# Ruling out fractional charges with products of consecutive integers: H₁₀²⁺ on a cubic lattice with spacing 0.80 Å

H₁₀²⁺, on the sites (0,1,0), (0,2,1), (0,3,0), (1,0,0), (1,0,1), (1,1,0), (1,1,1), (1,2,0), (1,2,1), (1,3,0) of a cubic lattice with spacing 0.80 Å. We keep all 8 electrons, in 10 atom-centred combinations of RHF/STO-6G orbitals. They are 1 = s(H1), 2 = s(H2), 3 = s(H3), 4 = s(H4), 5 = s(H5), 6 = s(H6), 7 = s(H7), 8 = s(H8), 9 = s(H9), 10 = s(H10). Only h_pp and the Coulomb integrals (pp|qq) are kept, with the mean field of the other repulsion integrals included in h.

H = Σ h_pq E_pq + ½ Σ (pq|rs) (E_pq E_rs − δ_qr E_ps), where E_pq = a†_p↑ a_q↑ + a†_p↓ a_q↓. It is defined by these rounded integrals, in units of 5 millihartree, with h_pq = h_qp and (pq|rs) = (qp|rs) = (rs|pq). Any others are zero.
h1,1 = −768, h2,2 = −754, h3,3 = −657, h4,4 = −678, h5,5 = −663, h6,6 = −840, h7,7 = −822, h8,8 = −842, h9,9 = −796, h10,10 = −673
(1,1|1,1) = 181, (1,1|2,2) = 84, (1,1|3,3) = 63, (1,1|4,4) = 81, (1,1|5,5) = 67, (1,1|6,6) = 104, (1,1|7,7) = 81, (1,1|8,8) = 83, (1,1|9,9) = 65, (1,1|10,10) = 53, (2,2|2,2) = 186, (2,2|3,3) = 84, (2,2|4,4) = 49, (2,2|5,5) = 54, (2,2|6,6) = 67, (2,2|7,7) = 84, (2,2|8,8) = 80, (2,2|9,9) = 103, (2,2|10,10) = 66, (3,3|3,3) = 179, (3,3|4,4) = 39, (3,3|5,5) = 37, (3,3|6,6) = 55, (3,3|7,7) = 50, (3,3|8,8) = 83, (3,3|9,9) = 68, (3,3|10,10) = 100, (4,4|4,4) = 188, (4,4|5,5) = 101, (4,4|6,6) = 110, (4,4|7,7) = 78, (4,4|8,8) = 62, (4,4|9,9) = 52, (4,4|10,10) = 41, (5,5|5,5) = 186, (5,5|6,6) = 79, (5,5|7,7) = 108, (5,5|8,8) = 54, (5,5|9,9) = 59, (5,5|10,10) = 38, (6,6|6,6) = 221, (6,6|7,7) = 109, (6,6|8,8) = 117, (6,6|9,9) = 80, (6,6|10,10) = 61, (7,7|7,7) = 210, (7,7|8,8) = 82, (7,7|9,9) = 111, (7,7|10,10) = 55, (8,8|8,8) = 211, (8,8|9,9) = 106, (8,8|10,10) = 108, (9,9|9,9) = 202, (9,9|10,10) = 84, (10,10|10,10) = 187

Proved bounds with decimals are rounded down, and the gaps between bounds come from the printed numbers. Means, estimates and other approximate numbers below are rounded one at a time, so a list of them can miss its exact total in the last digit, and one that shows as zero may just be small. The bounds and gains that are used to compare choices come from unrounded coefficients, so a proof with rounded ones can differ from them. Choices that are combined are tuned again together, so their gains do not simply add.

With no hopping, H depends only on the occupations n_p, which are 0, 1 or 2 and add up to 8:
H = Σ h_pp n_p + ½ Σ (pp|pp) n_p (n_p − 1) + Σ_{p<q} (pp|qq) n_p n_q.
Its lowest value E belongs to the best way of assigning whole electrons to the atoms' orbitals. Finding that is hard in general, and a lower bound that is to stay tight as a real molecule's bonds are pulled apart has to solve a problem of this type. The aim is to prove which assignment is best without listing them all.

## Letting the occupations be any real numbers

Eliminate n10 with the total, and complete the square in each of the others. The weights are all positive, and the constant that is left gives E ≥ −3984.45. All the squares vanish when every orbital has the same potential, as in electronegativity equalization, which happens at
n ≈ (1.00, 0.88, 0.74, 0.70, 0.67, 0.76, 0.86, 0.92, 0.80, 0.66).

## A good assignment

Rounding these so as to keep their total gives the occupations 1111011110, with the energy −3927. Now try moving one electron at a time.
From 1111011110, the best moves change the energy by 10 for 3 → 10, 2 for 4 → 5, 15 for 6 → 5 and 15 for 7 → 5. None of them lowers it, so E ≤ −3927.

## Using that they are integers

Any sum q of occupations, with signs, is an integer, so (q − k)(q − k − 1) ≥ 0 for every integer k. Products of any two of the n_p and 2 − n_p are nonnegative too. We may subtract positive multiples of these from H, so long as its quadratic part stays positive, and complete the squares again. A product can help only if it is negative where the bound is now reached. And if the proof is to be exact, the product must be zero for the best assignment.

So in each round we use the unrounded occupations to evaluate (q − k)(q − k − 1) for every short sum q, with the k that makes it lowest, and every product of two of the n_p and 2 − n_p. Each table below has up to ten of the negative ones, picked to favour those that are short, strongly negative, and zero for our assignment. Rounding their tuned multiples can make the quadratic part negative, so we try five choices of safety margin and number of decimals, and keep the first whose bound rounds up to the highest integer.

## Round 1

With sums of up to four occupations, there are 2450 products to choose from.

| product | its value there | gain, if it alone is added (computed) |
| --- | --- | --- |
| n10 (n10 − 1) | −0.22 | 6.3 |
| n3 (n3 − 1) | −0.19 | 3.8 |
| n4 (n4 − 1) | −0.21 | 4.9 |
| n5 (n5 − 1) | −0.22 | 5.9 |
| n6 (n6 − 1) | −0.18 | 3.1 |
| n9 (n9 − 1) | −0.16 | 2.0 |
| (n3 + n6 − 1)(n3 + n6 − 2) | −0.25 | 6.8 |
| (n4 + n9 − 1)(n4 + n9 − 2) | −0.25 | 6.8 |
| (n5 + n9 − 1)(n5 + n9 − 2) | −0.25 | 6.1 |
| (n7 + n10 − 1)(n7 + n10 − 2) | −0.25 | 6.0 |

Each of these is zero for 1111011110.

Tuning all the multiples together, and leaving out those that add little, subtract
43 n10 (n10 − 1) + 30 n3 (n3 − 1) + 39 n4 (n4 − 1) + 33 n5 (n5 − 1) + 22 n6 (n6 − 1) + 22 n9 (n9 − 1)
Completing the squares exactly then gives E ≥ −3949.52.

## Round 2

With the best multiples the quadratic part becomes flat in some directions, so the bound is now reached on a whole line or plane, and what matters is a product's mean over a distribution there. The distribution that the products so far can't rule out has means and variances of about
(0.91, 0.76, 0.87, 0.59, 0.85, 0.94, 0.68, 0.75, 0.99, 0.66) and (0.00, 0.00, 0.11, 0.24, 0.13, 0.06, 0.01, 0.02, 0.01, 0.22).

| product | its mean there | gain, if it alone is added (computed) |
| --- | --- | --- |
| n2 (n2 − 1) | −0.18 | 3.1 |
| n7 (n7 − 1) | −0.21 | 3.7 |
| n8 (n8 − 1) | −0.16 | 1.7 |
| (n1 + n2 − 1)(n1 + n2 − 2) | −0.21 | 3.0 |
| (n1 + n7 − 1)(n1 + n7 − 2) | −0.24 | 3.3 |
| (n2 + n7 − 1)(n2 + n7 − 2) | −0.24 | 2.9 |
| (n2 + n8 − 1)(n2 + n8 − 2) | −0.24 | 3.7 |
| (n3 + n10 − 1)(n3 + n10 − 2) | −0.23 | 4.9 |
| (n4 + n5 − 1)(n4 + n5 − 2) | −0.23 | 4.9 |
| (n6 + n7 − 1)(n6 + n7 − 2) | −0.22 | 4.5 |

Each of these is zero for 1111011110.

Tuning all the multiples together, and leaving out those that add little, subtract in all
34.7 n10 (n10 − 1) + 35.6 n3 (n3 − 1) + 32.4 n4 (n4 − 1) + 34.8 n5 (n5 − 1) + 27.1 n6 (n6 − 1) + 29.1 n9 (n9 − 1) + 16.4 n2 (n2 − 1) + 19.8 n7 (n7 − 1) + 11.2 n8 (n8 − 1) + 12.3(n1 + n2 − 1)(n1 + n2 − 2) + 20.5(n3 + n10 − 1)(n3 + n10 − 2) + 18.1(n4 + n5 − 1)(n4 + n5 − 2)
Completing the squares exactly then gives E ≥ −3932.88.

## Round 3

With the best multiples the quadratic part becomes flat in some directions, so the bound is now reached on a whole line or plane, and what matters is a product's mean over a distribution there. The distribution that the products so far can't rule out has means and variances of about
(0.98, 0.98, 0.92, 0.61, 0.59, 0.88, 0.86, 0.94, 0.96, 0.28) and (0.00, 0.02, 0.08, 0.24, 0.24, 0.10, 0.12, 0.05, 0.04, 0.20).

| product | its mean there | gain, if it alone is added (computed) |
| --- | --- | --- |
| (n3 + n5 − 1)(n3 + n5 − 2) | −0.14 | 0.0 |
| (n4 + n6 − 1)(n4 + n6 − 2) | −0.22 | 3.1 |
| (n5 + n7 − 1)(n5 + n7 − 2) | −0.22 | 3.6 |
| (n6 − n10)(n6 − n10 − 1) | −0.16 | 0.0 |
| (n1 + n4 + n6 − 2)(n1 + n4 + n6 − 3) | −0.23 | 2.9 |
| (n1 + n5 + n7 − 2)(n1 + n5 + n7 − 3) | −0.20 | 1.8 |
| (n2 + n4 + n6 − 2)(n2 + n4 + n6 − 3) | −0.24 | 0.5 |
| (n2 − n5 − n7 + 1)(n2 − n5 − n7) | −0.24 | 0.4 |
| (n3 + n5 + n7 − 2)(n3 + n5 + n7 − 3) | −0.20 | 0.1 |
| (n4 + n5 + n10 − 1)(n4 + n5 + n10 − 2) | −0.22 | 0.6 |

Each of these is zero for 1111011110.

Tuning all the multiples together, and leaving out those that add little, subtract in all
33 n10 (n10 − 1) + 34 n3 (n3 − 1) + 27 n4 (n4 − 1) + 30 n5 (n5 − 1) + 32 n6 (n6 − 1) + 29 n9 (n9 − 1) + 16 n2 (n2 − 1) + 25 n7 (n7 − 1) + 14 n8 (n8 − 1) + 10(n1 + n2 − 1)(n1 + n2 − 2) + 22(n3 + n10 − 1)(n3 + n10 − 2) + 15(n4 + n5 − 1)(n4 + n5 − 2) + 6(n4 + n6 − 1)(n4 + n6 − 2) + 10(n5 + n7 − 1)(n5 + n7 − 2) + 10(n1 + n4 + n6 − 2)(n1 + n4 + n6 − 3) + 5(n4 + n5 + n10 − 1)(n4 + n5 + n10 − 2)
Completing the squares exactly then gives E ≥ −3927.63.

## Result

Every assignment has an integer energy, so the bound can be rounded up. That proves that E = −3927 exactly for this Hamiltonian, and that no assignment is better than 1111011110. Letting the occupations be any real numbers made the first bound too low by about 287 millihartree.

# The same method for H₁₀²⁺ on a cubic lattice with spacing 1.00 Å

H₁₀²⁺, on the sites (0,1,0), (0,2,1), (0,3,0), (1,0,0), (1,0,1), (1,1,0), (1,1,1), (1,2,0), (1,2,1), (1,3,0) of a cubic lattice with spacing 1.00 Å. We keep all 8 electrons, in 10 atom-centred combinations of RHF/STO-6G orbitals. They are 1 = s(H1), 2 = s(H2), 3 = s(H3), 4 = s(H4), 5 = s(H5), 6 = s(H6), 7 = s(H7), 8 = s(H8), 9 = s(H9), 10 = s(H10). Only h_pp and the Coulomb integrals (pp|qq) are kept, with the mean field of the other repulsion integrals included in h.

H = Σ h_pq E_pq + ½ Σ (pq|rs) (E_pq E_rs − δ_qr E_ps), where E_pq = a†_p↑ a_q↑ + a†_p↓ a_q↓. It is defined by these rounded integrals, in units of 5 millihartree, with h_pq = h_qp and (pq|rs) = (qp|rs) = (rs|pq). Any others are zero.
h1,1 = −665, h2,2 = −655, h3,3 = −573, h4,4 = −600, h5,5 = −587, h6,6 = −738, h7,7 = −720, h8,8 = −734, h9,9 = −700, h10,10 = −594
(1,1|1,1) = 172, (1,1|2,2) = 71, (1,1|3,3) = 52, (1,1|4,4) = 69, (1,1|5,5) = 57, (1,1|6,6) = 91, (1,1|7,7) = 69, (1,1|8,8) = 70, (1,1|9,9) = 55, (1,1|10,10) = 44, (2,2|2,2) = 175, (2,2|3,3) = 71, (2,2|4,4) = 41, (2,2|5,5) = 45, (2,2|6,6) = 57, (2,2|7,7) = 71, (2,2|8,8) = 68, (2,2|9,9) = 90, (2,2|10,10) = 56, (3,3|3,3) = 171, (3,3|4,4) = 32, (3,3|5,5) = 31, (3,3|6,6) = 45, (3,3|7,7) = 42, (3,3|8,8) = 70, (3,3|9,9) = 57, (3,3|10,10) = 89, (4,4|4,4) = 177, (4,4|5,5) = 89, (4,4|6,6) = 94, (4,4|7,7) = 67, (4,4|8,8) = 51, (4,4|9,9) = 44, (4,4|10,10) = 34, (5,5|5,5) = 177, (5,5|6,6) = 67, (5,5|7,7) = 93, (5,5|8,8) = 45, (5,5|9,9) = 50, (5,5|10,10) = 32, (6,6|6,6) = 199, (6,6|7,7) = 93, (6,6|8,8) = 98, (6,6|9,9) = 68, (6,6|10,10) = 51, (7,7|7,7) = 191, (7,7|8,8) = 69, (7,7|9,9) = 95, (7,7|10,10) = 45, (8,8|8,8) = 192, (8,8|9,9) = 92, (8,8|10,10) = 93, (9,9|9,9) = 187, (9,9|10,10) = 71, (10,10|10,10) = 177

With no hopping, H depends only on the occupations n_p, which are 0, 1 or 2 and add up to 8:
H = Σ h_pp n_p + ½ Σ (pp|pp) n_p (n_p − 1) + Σ_{p<q} (pp|qq) n_p n_q.
Its lowest value E belongs to the best way of assigning whole electrons to the atoms' orbitals.

## Letting the occupations be any real numbers

Eliminate n10 with the total, and complete the square in each of the others. The weights are all positive, and the constant that is left gives E ≥ −3555.96. All the squares vanish when every orbital has the same potential, as in electronegativity equalization, which happens at
n ≈ (0.89, 0.84, 0.73, 0.73, 0.69, 0.82, 0.87, 0.90, 0.81, 0.70).

## A good assignment

Rounding these so as to keep their total gives the occupations 1111011110, with the energy −3493. Now try moving one electron at a time.
From 1111011110, the best moves change the energy by 4 for 3 → 10, 3 for 4 → 5, 11 for 7 → 5 and 12 for 8 → 10. None of them lowers it, so E ≤ −3493.

## Round 1

With sums of up to four occupations, there are 2450 products to choose from.

| product | its value there | gain, if it alone is added (computed) |
| --- | --- | --- |
| n10 (n10 − 1) | −0.21 | 4.9 |
| n2 (n2 − 1) | −0.14 | 1.4 |
| n3 (n3 − 1) | −0.20 | 4.2 |
| n4 (n4 − 1) | −0.20 | 4.0 |
| n5 (n5 − 1) | −0.21 | 5.4 |
| n6 (n6 − 1) | −0.15 | 1.7 |
| n9 (n9 − 1) | −0.15 | 1.8 |
| (n5 + n6 − 1)(n5 + n6 − 2) | −0.25 | 6.4 |
| (n5 + n9 − 1)(n5 + n9 − 2) | −0.25 | 6.7 |
| (n9 + n10 − 1)(n9 + n10 − 2) | −0.25 | 7.5 |

Each of these is zero for 1111011110.

Tuning all the multiples together, and leaving out those that add little, subtract
38 n10 (n10 − 1) + 31 n2 (n2 − 1) + 38 n3 (n3 − 1) + 40 n4 (n4 − 1) + 38 n5 (n5 − 1) + 20 n6 (n6 − 1) + 30 n9 (n9 − 1)
Completing the squares exactly then gives E ≥ −3517.85.

## Round 2

With the best multiples the quadratic part becomes flat in some directions, so the bound is now reached on a whole line or plane, and what matters is a product's mean over a distribution there. The distribution that the products so far can't rule out has means and variances of about
(0.73, 0.96, 0.75, 0.71, 0.83, 0.96, 0.64, 0.71, 0.97, 0.73) and (0.00, 0.04, 0.19, 0.20, 0.14, 0.03, 0.01, 0.01, 0.03, 0.20).

| product | its mean there | gain, if it alone is added (computed) |
| --- | --- | --- |
| n1 (n1 − 1) | −0.20 | 3.8 |
| n7 (n7 − 1) | −0.22 | 3.5 |
| n8 (n8 − 1) | −0.20 | 3.2 |
| (n1 + n8 − 1)(n1 + n8 − 2) | −0.24 | 4.8 |
| (n2 + n7 − 1)(n2 + n7 − 2) | −0.23 | 0.4 |
| (n3 + n10 − 1)(n3 + n10 − 2) | −0.25 | 6.0 |
| (n3 + n5 − 1)(n3 + n5 − 2) | −0.24 | 0.0 |
| (n4 + n10 − 1)(n4 + n10 − 2) | −0.25 | 0.0 |
| (n4 + n5 − 1)(n4 + n5 − 2) | −0.24 | 5.0 |
| (n6 + n7 − 1)(n6 + n7 − 2) | −0.23 | 4.7 |

Each of these is zero for 1111011110.

Tuning all the multiples together, and leaving out those that add little, subtract in all
36.3 n10 (n10 − 1) + 32.3 n2 (n2 − 1) + 39 n3 (n3 − 1) + 34.5 n4 (n4 − 1) + 37.9 n5 (n5 − 1) + 27.3 n6 (n6 − 1) + 29.9 n9 (n9 − 1) + 27.1 n1 (n1 − 1) + 21.2 n7 (n7 − 1) + 18.6 n8 (n8 − 1) + 18.4(n3 + n10 − 1)(n3 + n10 − 2) + 17(n4 + n5 − 1)(n4 + n5 − 2)
Completing the squares exactly then gives E ≥ −3498.94.

## Round 3

With the best multiples the quadratic part becomes flat in some directions, so the bound is now reached on a whole line or plane, and what matters is a product's mean over a distribution there. The distribution that the products so far can't rule out has means and variances of about
(1.00, 0.91, 0.78, 0.64, 0.60, 0.89, 0.87, 0.92, 0.90, 0.51) and (0.00, 0.08, 0.17, 0.23, 0.24, 0.10, 0.12, 0.07, 0.09, 0.25).

| product | its mean there | gain, if it alone is added (computed) |
| --- | --- | --- |
| (n2 + n3 − 1)(n2 + n3 − 2) | −0.20 | 1.3 |
| (n2 + n5 − 1)(n2 + n5 − 2) | −0.16 | 0.1 |
| (n3 + n4 − 1)(n3 + n4 − 2) | −0.21 | 0.1 |
| (n3 + n7 − 1)(n3 + n7 − 2) | −0.18 | 0.1 |
| (n4 + n6 − 1)(n4 + n6 − 2) | −0.22 | 2.4 |
| (n5 + n7 − 1)(n5 + n7 − 2) | −0.23 | 3.1 |
| (n5 − n9 + 1)(n5 − n9) | −0.17 | 0.3 |
| (n7 + n9 − 1)(n7 + n9 − 2) | −0.17 | 0.5 |
| (n9 + n10 − 1)(n9 + n10 − 2) | −0.16 | 0.4 |
| (n3 + n7 + n8 − 2)(n3 + n7 + n8 − 3) | −0.24 | 0.1 |

Each of these is zero for 1111011110.

Tuning all the multiples together, and leaving out those that add little, subtract in all
36.7 n10 (n10 − 1) + 34.4 n2 (n2 − 1) + 35.5 n3 (n3 − 1) + 29.1 n4 (n4 − 1) + 34.9 n5 (n5 − 1) + 32.9 n6 (n6 − 1) + 31.2 n9 (n9 − 1) + 32.3 n1 (n1 − 1) + 25.4 n7 (n7 − 1) + 18.3 n8 (n8 − 1) + 20.3(n3 + n10 − 1)(n3 + n10 − 2) + 11.8(n4 + n5 − 1)(n4 + n5 − 2) + 7.8(n2 + n3 − 1)(n2 + n3 − 2) + 7.2(n4 + n6 − 1)(n4 + n6 − 2) + 12.4(n5 + n7 − 1)(n5 + n7 − 2) + 5.1(n7 + n9 − 1)(n7 + n9 − 2)
Completing the squares exactly then gives E ≥ −3493.80.

## Result

Every assignment has an integer energy, so the bound can be rounded up. That proves that E = −3493 exactly for this Hamiltonian, and that no assignment is better than 1111011110. Letting the occupations be any real numbers made the first bound too low by about 315 millihartree.

# The same method for H₁₀²⁺ on a cubic lattice with spacing 2.25 Å

H₁₀²⁺, on the sites (0,1,0), (0,2,1), (0,3,0), (1,0,0), (1,0,1), (1,1,0), (1,1,1), (1,2,0), (1,2,1), (1,3,0) of a cubic lattice with spacing 2.25 Å. We keep all 8 electrons, in 10 atom-centred combinations of RHF/STO-6G orbitals. They are 1 = s(H1), 2 = s(H2), 3 = s(H3), 4 = s(H4), 5 = s(H5), 6 = s(H6), 7 = s(H7), 8 = s(H8), 9 = s(H9), 10 = s(H10). Only h_pp and the Coulomb integrals (pp|qq) are kept, with the mean field of the other repulsion integrals included in h.

H = Σ h_pq E_pq + ½ Σ (pq|rs) (E_pq E_rs − δ_qr E_ps), where E_pq = a†_p↑ a_q↑ + a†_p↓ a_q↓. It is defined by these rounded integrals, in units of 5 millihartree, with h_pq = h_qp and (pq|rs) = (qp|rs) = (rs|pq). Any others are zero.
h1,1 = −373, h2,2 = −368, h3,3 = −328, h4,4 = −349, h5,5 = −343, h6,6 = −420, h7,7 = −408, h8,8 = −413, h9,9 = −401, h10,10 = −345
(1,1|1,1) = 156, (1,1|2,2) = 33, (1,1|3,3) = 24, (1,1|4,4) = 33, (1,1|5,5) = 27, (1,1|6,6) = 47, (1,1|7,7) = 33, (1,1|8,8) = 33, (1,1|9,9) = 27, (1,1|10,10) = 21, (2,2|2,2) = 156, (2,2|3,3) = 33, (2,2|4,4) = 19, (2,2|5,5) = 21, (2,2|6,6) = 27, (2,2|7,7) = 33, (2,2|8,8) = 33, (2,2|9,9) = 47, (2,2|10,10) = 27, (3,3|3,3) = 156, (3,3|4,4) = 15, (3,3|5,5) = 14, (3,3|6,6) = 21, (3,3|7,7) = 19, (3,3|8,8) = 33, (3,3|9,9) = 27, (3,3|10,10) = 47, (4,4|4,4) = 156, (4,4|5,5) = 47, (4,4|6,6) = 47, (4,4|7,7) = 33, (4,4|8,8) = 24, (4,4|9,9) = 21, (4,4|10,10) = 16, (5,5|5,5) = 156, (5,5|6,6) = 33, (5,5|7,7) = 47, (5,5|8,8) = 21, (5,5|9,9) = 23, (5,5|10,10) = 15, (6,6|6,6) = 157, (6,6|7,7) = 47, (6,6|8,8) = 47, (6,6|9,9) = 33, (6,6|10,10) = 24, (7,7|7,7) = 157, (7,7|8,8) = 33, (7,7|9,9) = 47, (7,7|10,10) = 21, (8,8|8,8) = 157, (8,8|9,9) = 47, (8,8|10,10) = 47, (9,9|9,9) = 157, (9,9|10,10) = 33, (10,10|10,10) = 156

With no hopping, H depends only on the occupations n_p, which are 0, 1 or 2 and add up to 8:
H = Σ h_pp n_p + ½ Σ (pp|pp) n_p (n_p − 1) + Σ_{p<q} (pp|qq) n_p n_q.
Its lowest value E belongs to the best way of assigning whole electrons to the atoms' orbitals.

## Letting the occupations be any real numbers

Eliminate n10 with the total, and complete the square in each of the others. The weights are all positive, and the constant that is left gives E ≥ −2228.96. All the squares vanish when every orbital has the same potential, as in electronegativity equalization, which happens at
n ≈ (0.80, 0.79, 0.74, 0.76, 0.75, 0.86, 0.85, 0.86, 0.84, 0.75).

## A good assignment

Rounding these so as to keep their total gives the occupations 1101011111, with the energy −2144. Now try moving one electron at a time.
From 1101011111, the best moves change the energy by 0 for 4 → 5, 6 for 6 → 5, 5 for 7 → 5 and 0 for 10 → 3. None of them lowers it, so E ≤ −2144.

## Round 1

With sums of up to four occupations, there are 2450 products to choose from.

| product | its value there | gain, if it alone is added (computed) |
| --- | --- | --- |
| n1 (n1 − 1) | −0.16 | 2.9 |
| n10 (n10 − 1) | −0.19 | 4.1 |
| n2 (n2 − 1) | −0.17 | 3.0 |
| n3 (n3 − 1) | −0.19 | 4.7 |
| n4 (n4 − 1) | −0.18 | 4.1 |
| n5 (n5 − 1) | −0.19 | 4.2 |
| n7 (n7 − 1) | −0.13 | 1.5 |
| n9 (n9 − 1) | −0.14 | 1.7 |
| (n3 + n10 − 1)(n3 + n10 − 2) | −0.25 | 12.2 |
| (n3 + n4 − 1)(n3 + n4 − 2) | −0.25 | 9.3 |

Each of these is zero for 1101011111.

Tuning all the multiples together, and leaving out those that add little, subtract
48 n1 (n1 − 1) + 49 n10 (n10 − 1) + 51 n2 (n2 − 1) + 53 n3 (n3 − 1) + 48 n4 (n4 − 1) + 54 n5 (n5 − 1) + 39 n7 (n7 − 1) + 45 n9 (n9 − 1) + 15(n3 + n10 − 1)(n3 + n10 − 2)
Completing the squares exactly then gives E ≥ −2166.49.

## Round 2

With the best multiples the quadratic part becomes flat in some directions, so the bound is now reached on a whole line or plane, and what matters is a product's mean over a distribution there. The distribution that the products so far can't rule out has means and variances of about
(0.99, 0.86, 0.50, 0.90, 0.60, 0.62, 0.93, 0.62, 0.98, 0.99) and (0.01, 0.12, 0.25, 0.09, 0.24, 0.00, 0.06, 0.00, 0.02, 0.01).

| product | its mean there | gain, if it alone is added (computed) |
| --- | --- | --- |
| n6 (n6 − 1) | −0.23 | 7.6 |
| n8 (n8 − 1) | −0.23 | 6.4 |
| (n1 + n6 − 1)(n1 + n6 − 2) | −0.22 | 2.4 |
| (n1 + n8 − 1)(n1 + n8 − 2) | −0.22 | 2.1 |
| (n4 + n5 − 1)(n4 + n5 − 2) | −0.21 | 1.7 |
| (n6 + n10 − 1)(n6 + n10 − 2) | −0.23 | 1.1 |
| (n6 + n7 − 1)(n6 + n7 − 2) | −0.20 | 2.0 |
| (n6 + n9 − 1)(n6 + n9 − 2) | −0.21 | 1.2 |
| (n8 + n10 − 1)(n8 + n10 − 2) | −0.23 | 1.5 |
| (n8 + n9 − 1)(n8 + n9 − 2) | −0.21 | 1.5 |

Each of these is zero for 1101011111.

Tuning all the multiples together, and leaving out those that add little, subtract in all
51.3 n1 (n1 − 1) + 50.3 n10 (n10 − 1) + 50.8 n2 (n2 − 1) + 54.2 n3 (n3 − 1) + 50 n4 (n4 − 1) + 50.4 n5 (n5 − 1) + 40.5 n7 (n7 − 1) + 44.7 n9 (n9 − 1) + 10.8(n3 + n10 − 1)(n3 + n10 − 2) + 39.7 n6 (n6 − 1) + 39.6 n8 (n8 − 1) + 11(n4 + n5 − 1)(n4 + n5 − 2)
Completing the squares exactly then gives E ≥ −2148.61.

## Round 3

With the best multiples the quadratic part becomes flat in some directions, so the bound is now reached on a whole line or plane, and what matters is a product's mean over a distribution there. The distribution that the products so far can't rule out has means and variances of about
(0.99, 0.86, 0.64, 0.58, 0.68, 0.91, 0.89, 0.92, 0.91, 0.64) and (0.01, 0.12, 0.23, 0.24, 0.22, 0.09, 0.10, 0.07, 0.08, 0.23).

| product | its mean there | gain, if it alone is added (computed) |
| --- | --- | --- |
| (n2 + n3 − 1)(n2 + n3 − 2) | −0.23 | 0.7 |
| (n2 + n5 − 1)(n2 + n5 − 2) | −0.19 | 0.2 |
| (n2 + n9 − 1)(n2 + n9 − 2) | −0.17 | 0.6 |
| (n3 + n7 − 1)(n3 + n7 − 2) | −0.19 | 0.1 |
| (n4 + n6 − 1)(n4 + n6 − 2) | −0.21 | 1.1 |
| (n5 + n7 − 1)(n5 + n7 − 2) | −0.22 | 1.9 |
| (n7 + n9 − 1)(n7 + n9 − 2) | −0.16 | 0.4 |
| (n1 + n2 + n3 − 2)(n1 + n2 + n3 − 3) | −0.23 | 0.7 |
| (n1 + n5 + n7 − 2)(n1 + n5 + n7 − 3) | −0.23 | 0.9 |
| (n8 + n9 + n10 − 2)(n8 + n9 + n10 − 3) | −0.23 | 0.9 |

Each of these is zero for 1101011111.

Tuning all the multiples together, and leaving out those that add little, subtract in all
51 n1 (n1 − 1) + 48 n10 (n10 − 1) + 49 n2 (n2 − 1) + 51 n3 (n3 − 1) + 47 n4 (n4 − 1) + 48 n5 (n5 − 1) + 39 n7 (n7 − 1) + 40 n9 (n9 − 1) + 10(n3 + n10 − 1)(n3 + n10 − 2) + 42 n6 (n6 − 1) + 42 n8 (n8 − 1) + 11(n4 + n5 − 1)(n4 + n5 − 2) + 2(n2 + n3 − 1)(n2 + n3 − 2) + 5(n2 + n9 − 1)(n2 + n9 − 2) + 4(n4 + n6 − 1)(n4 + n6 − 2) + 7(n5 + n7 − 1)(n5 + n7 − 2) + 5(n7 + n9 − 1)(n7 + n9 − 2) + 2(n1 + n2 + n3 − 2)(n1 + n2 + n3 − 3) + 4(n8 + n9 + n10 − 2)(n8 + n9 + n10 − 3)
Completing the squares exactly then gives E ≥ −2145.74.

## Round 4

With the best multiples the quadratic part becomes flat in some directions, so the bound is now reached on a whole line or plane, and what matters is a product's mean over a distribution there. The distribution that the products so far can't rule out has means and variances of about
(0.97, 0.93, 0.52, 0.39, 0.73, 1.00, 0.96, 0.95, 0.96, 0.59) and (0.03, 0.07, 0.25, 0.24, 0.20, 0.00, 0.04, 0.04, 0.04, 0.24).

| product | its mean there | gain, if it alone is added (computed) |
| --- | --- | --- |
| (n2 − n4)(n2 − n4 − 1) | −0.12 | 0.1 |
| (n3 + n9 − 1)(n3 + n9 − 2) | −0.14 | 0.3 |
| (n5 + n9 − 1)(n5 + n9 − 2) | −0.11 | 0.1 |
| (n8 + n10 − 1)(n8 + n10 − 2) | −0.15 | 0.3 |
| (n9 − n10)(n9 − n10 − 1) | −0.14 | 0.3 |
| (n1 + n4 − n9)(n1 + n4 − n9 − 1) | −0.17 | 0.2 |
| (n2 + n9 − n4 − 1)(n2 + n9 − n4 − 2) | −0.21 | 0.2 |
| (n3 + n9 − n7)(n3 + n9 − n7 − 1) | −0.18 | 0.1 |
| (n8 + n10 − n9)(n8 + n10 − n9 − 1) | −0.23 | 0.3 |
| (n6 + n8 + n10 − n9 − 1)(n6 + n8 + n10 − n9 − 2) | −0.22 | 0.2 |

Each of these is zero for 1101011111.

Tuning all the multiples together, and leaving out those that add little, subtract in all
49.9 n1 (n1 − 1) + 46.3 n10 (n10 − 1) + 44.3 n2 (n2 − 1) + 51.3 n3 (n3 − 1) + 45.7 n4 (n4 − 1) + 47.7 n5 (n5 − 1) + 35 n7 (n7 − 1) + 33.2 n9 (n9 − 1) + 10.9(n3 + n10 − 1)(n3 + n10 − 2) + 40.8 n6 (n6 − 1) + 41.1 n8 (n8 − 1) + 11.7(n4 + n5 − 1)(n4 + n5 − 2) + 2.2(n2 + n3 − 1)(n2 + n3 − 2) + 9.5(n2 + n9 − 1)(n2 + n9 − 2) + 5.1(n4 + n6 − 1)(n4 + n6 − 2) + 7.2(n5 + n7 − 1)(n5 + n7 − 2) + 8.9(n7 + n9 − 1)(n7 + n9 − 2) + 1.1(n1 + n2 + n3 − 2)(n1 + n2 + n3 − 3) + 5.2(n8 + n9 + n10 − 2)(n8 + n9 + n10 − 3) + 0.8(n9 − n10)(n9 − n10 − 1) + 2.1(n1 + n4 − n9)(n1 + n4 − n9 − 1) + 1.6(n6 + n8 + n10 − n9 − 1)(n6 + n8 + n10 − n9 − 2)
Completing the squares exactly then gives E ≥ −2144.74.

## Result

Every assignment has an integer energy, so the bound can be rounded up. That proves that E = −2144 exactly for this Hamiltonian, and that no assignment is better than 1101011111. Letting the occupations be any real numbers made the first bound too low by about 425 millihartree.